Order of two Bloch levels at k = (1, 0, 0) in a body-centred orthorhombic lattice with space group Imma

A particle in the infinite continuum has H = −∇² + V, with

V = −0.3 C₁ − 0.4 C₂
C₁ = cos x cos z
C₂ = sin y sin z

The coordinates are the phases bᵢ·r of the conventional cell's reciprocal basis, so ∇² = ∂x² + 1.5∂y² + 2∂z², with energies in units of ħ²b₁²/2m. Reciprocal vectors G = (h, j, l) have integer entries with h + j + l even, and |G|² = h² + 1.5j² + 2l².

At Bloch vector k = (1, 0, 0), sector A is even under (x, y, z) → (−x, −y + π, z), (x, y + π, −z) and (x, −y + π, z). Sector B is even under (x, y + π, −z), and odd under (−x, y, z) and (−x, −y, −z). Bound their lowest levels, E_A and E_B, and Δ = E_B − E_A.

Bounds and percentage ranges are rounded outwards (lower limits down, upper ones up). Percentages and bounds on Δ come from the printed numbers.

Term by term V ≥ −(0.3×1 + 0.4×1) = −0.7, and subdividing the cell proves V ≥ v = −0.501.

Sector A has symmetrized waves of kinetic energy 1, 2, 4.5, …, of which six are needed.

function | kinetic energy t | mean square
f₁ = cos x | 1 | 1/2
f₂ = cos z | 2 | 1/2
f₃ = cos x sin y sin z | 4.5 | 1/8
f₄ = cos 2x cos z | 6 | 1/4
f₅ = cos x cos 2z | 9 | 1/4
f₆ = sin y sin 2z | 9.5 | 1/4

C₁f₁ = (1/2) f₂ + (1/2) f₄
C₂f₁ = f₃
Vf₁ = −0.15 f₂ − 0.4 f₃ − 0.15 f₄
C₁f₂ = (1/2) f₁ + (1/2) f₅
C₂f₂ = (1/2) f₆
Vf₂ = −0.15 f₁ − 0.15 f₅ − 0.2 f₆

So f₁ has energy θ = 1, and squared couplings (after normalization) w₂ = 0.15² = 0.0225, w₃ = 0.4²/4 = 0.04 and w₄ = 0.15²/2 = 0.01125. Orthogonal to f₁ and f₂, H ≥ t + v ≥ 4.5 − 0.501 = 3.999. So E = 0.9625 is a lower bound if the Schur complement of H − E on f₁ and f₂ is nonnegative. Each other function lowers that by at most the product of its couplings over t + v − E, which leaves 1/2 × [[a, b], [b, c]], with
a = 0.0375 − 0.04/3.0365 − 0.01125/4.5365 ≥ 0.02184
c = 1.0375 − 0.01125/7.5365 − 0.02/8.0365 ≥ 1.03351
b = −0.15
As a > 0 and ac ≥ b², E_A ≥ 0.9625. From above, f₁ + u f₂ has energy (1 − 0.3 u + 2 u²)/(1 + u²), and u = 0.15 gives E_A ≤ 0.9780.

Sector B starts at t = 1, 4.5, 6, …, of which seven are needed.

function | t | mean square
g₁ = sin x | 1 | 1/2
g₂ = sin x sin y sin z | 4.5 | 1/8
g₃ = sin 2x cos z | 6 | 1/4
g₄ = sin x cos 2y | 7 | 1/4
g₅ = sin x cos 2z | 9 | 1/4
g₆ = sin 2x sin y sin 2z | 13.5 | 1/8
g₇ = sin x cos 2y cos 2z | 15 | 1/8

C₁g₁ = (1/2) g₃
C₂g₁ = g₂
Vg₁ = −0.4 g₂ − 0.15 g₃
C₁g₂ = (1/4) g₆
C₂g₂ = (1/4) g₁ − (1/4) g₄ − (1/4) g₅ + (1/4) g₇
Vg₂ = −0.1 g₁ + 0.1 g₄ + 0.1 g₅ − 0.075 g₆ − 0.1 g₇

Here θ = 1, and w₂ = 0.4²/4 = 0.04 and w₃ = 0.15²/2 = 0.01125. Keeping g₁ and g₂, with E = 0.986 below 6 − 0.501:
a = 0.014 − 0.01125/4.513 ≥ 0.0115
c = 0.8785 − 0.005/5.513 − 0.005/7.513 − (9/6400)/12.013 − 0.0025/13.513 ≥ 0.87662
b = −0.1
As a > 0 and ac ≥ b², E_B ≥ 0.986. From above, g₁ + u g₂ has energy (1 − 0.2 u + 1.125 u²)/(1 + 0.25 u²), and u = 0.11 gives E_B ≤ 0.9887.

So far 0.008 ≤ Δ ≤ 0.0262, which already puts A lower. Now let P project on a sector's n functions of least kinetic energy, listed above or not. Ritz's upper bound ignores the rest. Schur's lower bound keeps the couplings to them, but lowers V to −0.501 among them. Aronszajn's lowers W = V + 0.501 ≥ 0 to WP(PWP)⁻¹PW, and also bounds the second level, which Temple's inequality needs.

sector | n | Ritz (upper) | Schur | Aronszajn | Temple | (upper − best lower)/splitting | time
A | 1 | 1.000 | 0.943 | 0.949 | 0.872 | 235% | 4 ms
A | 3 | 0.9669 | 0.9643 | 0.9643 | 0.9556 | 12% | 4 ms
A | 8 | 0.964698 | 0.964605 | 0.964606 | 0.963965 | 0.42% | 4 ms
A | 18 | 0.96461031 | 0.96461028 | 0.96461028 | 0.96460995 | 0.00014% | 5 ms
B | 1 | 1.000 | 0.984 | 0.984 | 0.983 | 74% | 4 ms
B | 3 | 0.986372 | 0.986346 | 0.986347 | 0.986315 | 0.12% | 2 ms
B | 7 | 0.9863553 | 0.9863483 | 0.9863483 | 0.9863303 | 0.032% | 3 ms
B | 16 | 0.98634861 | 0.98634860 | 0.98634860 | 0.98634860 | 4.6×10⁻⁵% | 4 ms

Hence 0.02173829 ≤ Δ ≤ 0.02173833, and A is lower. Among all the levels at this k (uncertified), E_A is band 1 and E_B is band 2.

First-order perturbation theory gives Δ = 0, missing the splitting. Second order gives 1 − 0.0225/1 − 0.04/3.5 − 0.01125/5 ≈ 0.96382143 for A, which is provably too low, by about 3.6% of |Δ|. For B it gives 1 − 0.04/3.5 − 0.01125/5 ≈ 0.98632143, which is provably too low, by 0.12% to 0.13% of |Δ|.

Against E_A ≈ 0.96461028 (from a more precise calculation), at n = 8 the Ritz value, 0.96469735, is 0.00008707 too high and the Schur bound, 0.96460501, is 0.00000527 too low. The omitted part of the state has mean kinetic energy 9.7 and mean potential −0.005 (uncertified), where the bound assumes −0.501. Giving every omitted function the least of their kinetic energies, 9.5, makes the Schur bound 0.96460116, which multiplies its error by 1.7. Using the floor −0.7 instead makes the Schur bound 0.96460272, which multiplies its error by 1.4.